When does the finite-range well −r² ln r first bind in the s wave? Pointwise and averaged bounds

Take H = −∇² − g v(r) (ħ = 1, mass ½) in the continuum in three dimensions, with v(r) = −r² ln r for r < 1 and v = 0 beyond. Bound states with ℓ = 0 appear at g = g₁, g₂, …. Write the radial function at zero energy as f, and bound g₁ by iterating from f₀ = 1. Compare the start 1 − r²/3, and the case of ℓ = 1.

Bounds are rounded outwards (lower ones down, upper ones up), and Temple's parameter ρ is rounded down. Errors and gaps come from the printed numbers.

Let h = Gf be the bounded solution of −h″ − 2h′/r = v f on r ≤ 1 with h′(1) = −h(1), which joins on to the radial function 1/r outside. G has a positive kernel and eigenvalues 1/gⱼ, so g₁ lies between the extremes of f/Gf for any positive f (Collatz–Wielandt). Put fₙ₊₁ = Gfₙ.

v f₀ = −r² ln(r)
f₁ = 1/16 − 9r⁴/400 + r⁴ ln(r)/20
f₀/f₁ has its minimum 1/(1/16) = 16 at r = 0, and has its maximum 1/(1/25) = 25 at r = 1.
v f₁ = −r² ln(r)/16 + 9r⁶ ln(r)/400 − r⁶ ln²(r)/20
f₂ = 43/12800 − 9r⁴/6400 + r⁴ ln(r)/320 + 1231r⁸/9331200 − 83r⁸ ln(r)/129600 + r⁸ ln²(r)/1440
f₁/f₂ has its minimum (1/16)/(43/12800) = 800/43 ≈ 18.605 at r = 0, and has its maximum (1/25)/(38/18225) = 729/38 ≈ 19.184 at r = 1. Then f₃ is found in the same way, but not written out.

G is symmetric, so aᵢ₊ⱼ = ∫₀¹ r² v fᵢ fⱼ dr depends only on i + j, and each aₖ/aₖ₊₁ is a Rayleigh quotient above g₁.
a₀ = 1/25 = 0.04
a₁ = 1/400 − 1/3600 − 1/7290 = 38/18225 ≈ 0.002085048, a₀/a₁ = 729/38 ≈ 19.18421
a₂ = 43/320000 − 1/57600 − 1/116640 + 1231/1576972800 + 83/142365600 + 1/6854640 ≈ 0.0001099500, a₁/a₂ = 27132950/1430791 ≈ 18.96360
a₃ ≈ 5.803127×10⁻⁶, a₂/a₃ ≈ 18.94668
a₄ ≈ 3.063107×10⁻⁷, a₃/a₄ ≈ 18.94523

Temple's inequality needs a number ρ ≤ g₂. Here Tr G = ∫₀¹ r v dr = 1/16 = 0.0625, so g₁ ≤ a₁/a₂ ≤ 18.97 gives g₂ ≥ 1/(1/16 − 1/18.97) ≥ 102. With ρ = 102, g₁ ≥ (ρaₖ₊₁ − aₖ)/(ρaₖ₊₂ − aₖ₊₁) if the numerator is positive, and k = 0 gives about 0.172675/0.00912985. The row for fₙ gives the extremes of fₙ₋₁/fₙ, and then Temple's lower and Rayleigh's upper bound from the unrounded moments up to a₂ₙ, each pair with its relative gap.

iterate | least ratio | greatest | gap/g₁ | Temple | Rayleigh | gap/g₁
f₁ | 16.0 | 25.0 | 48% | 18.913 | 18.964 | 0.27%
f₂ | 18.60 | 19.19 | 3.1% | 18.94490 | 18.94524 | 0.0018%
f₃ | 18.911 | 18.964 | 0.28% | 18.9450891 | 18.9450918 | 0.000014%

A validated node count gives 18.94509065 < g₁ < 18.94509066, and g₂ ≈ 211.3. Measured from the middle of that interval, the last step divided the least ratio's error by 10 and Rayleigh's by 130. Knowing g₂ ≥ 211 would raise Temple's bound at f₂ to 18.9450883, and cut its error from 0.0010% to 0.000012%.

Starting instead from f₀ = 1 − r²/3:
v f₀ = −r² ln(r) + r⁴ ln(r)/3
f₁ = 23/432 − 9r⁴/400 + r⁴ ln(r)/20 + 13r⁶/5292 − r⁶ ln(r)/126
f₀/f₁ has an interior minimum just above 18.36 at r ≈ 0.42, and has its maximum (2/3)/(122/3675) = 1225/61 ≈ 20.082 at r = 1.
v f₁ = −23r² ln(r)/432 + 9r⁶ ln(r)/400 − r⁶ ln²(r)/20 − 13r⁸ ln(r)/5292 + r⁸ ln²(r)/126
f₂ = 8847/3136000 − 23r⁴/19200 + 23r⁴ ln(r)/8640 + 1231r⁸/9331200 − 83r⁸ ln(r)/129600 + r⁸ ln²(r)/1440 − 153r¹⁰/18634000 + 1597r¹⁰ ln(r)/32016600 − r¹⁰ ln²(r)/13860
f₁/f₂ has its minimum (23/432)/(8847/3136000) = 4508000/238869 ≈ 18.872 at r = 0, and has its maximum (122/3675)/(83056/47544651) = 19729413/1038200 ≈ 19.003 at r = 1.
a₀ = 1/25 − 2/147 + 1/729 = 24796/893025 ≈ 0.02776630
a₁ ≈ 0.0014644971, a₀/a₁ ≈ 18.95961
a₂ ≈ 0.000077297697, a₁/a₂ ≈ 18.94619
So a₁/a₂ gives g₁ ≤ 18.9462, an error of 0.0059% instead of 0.10%, and f₁/f₂ lies between 18.872 and 19.004, a gap of 0.70% instead of 3.1%.

For ℓ = 1, the radial function is r f, −h″ − 4h′/r = v f with h′(1) = −3h(1), and aᵢ₊ⱼ = ∫₀¹ r⁴ v fᵢ fⱼ dr. From f₀ = 1:
v f₀ = −r² ln(r)
f₁ = 1/48 − 11r⁴/784 + r⁴ ln(r)/28
f₀/f₁ has its minimum 1/(1/48) = 48 at r = 0, and has its maximum 1/(1/147) = 147 at r = 1.
v f₁ = −r² ln(r)/48 + 11r⁶ ln(r)/784 − r⁶ ln²(r)/28
f₂ = 71/225792 − 11r⁴/37632 + r⁴ ln(r)/1344 + 2105r⁸/33392128 − 127r⁸ ln(r)/379456 + r⁸ ln²(r)/2464
f₁/f₂ has its minimum (1/48)/(71/225792) = 4704/71 ≈ 66.254 at r = 0, and has its maximum (1/147)/(50/586971) = 3993/50 = 79.86 at r = 1.
a₀ = 1/49 ≈ 0.02040816
a₁ = 1/2352 − 1/8624 − 1/18634 = 50/195657 ≈ 0.0002555493, a₀/a₁ = 3993/50 = 79.86
a₂ = 71/11063808 − 1/413952 − 1/894432 + 421/1502645760 + 127/640332000 + 1/20790000 = 61301/17975986875 ≈ 3.410160×10⁻⁶, a₁/a₂ = 4593750/61301 ≈ 74.93760
a₃ ≈ 4.602886×10⁻⁸, a₂/a₃ ≈ 74.08744
a₄ ≈ 6.227356×10⁻¹⁰, a₃/a₄ ≈ 73.91397
Tr G = 1/48 ≈ 0.020833 and g₁ ≤ a₁/a₂ ≤ 74.94 allow ρ = 133. Temple's quotient at f₂ is about (2.71168×10⁻⁶)/(3.67950×10⁻⁸), so the moments give 73.69 ≤ g₁ ≤ 73.914, while f₁/f₂ lies between 66.2 and 79.9. These gaps are 0.30% and 19% of the node count's g₁ ≈ 73.87.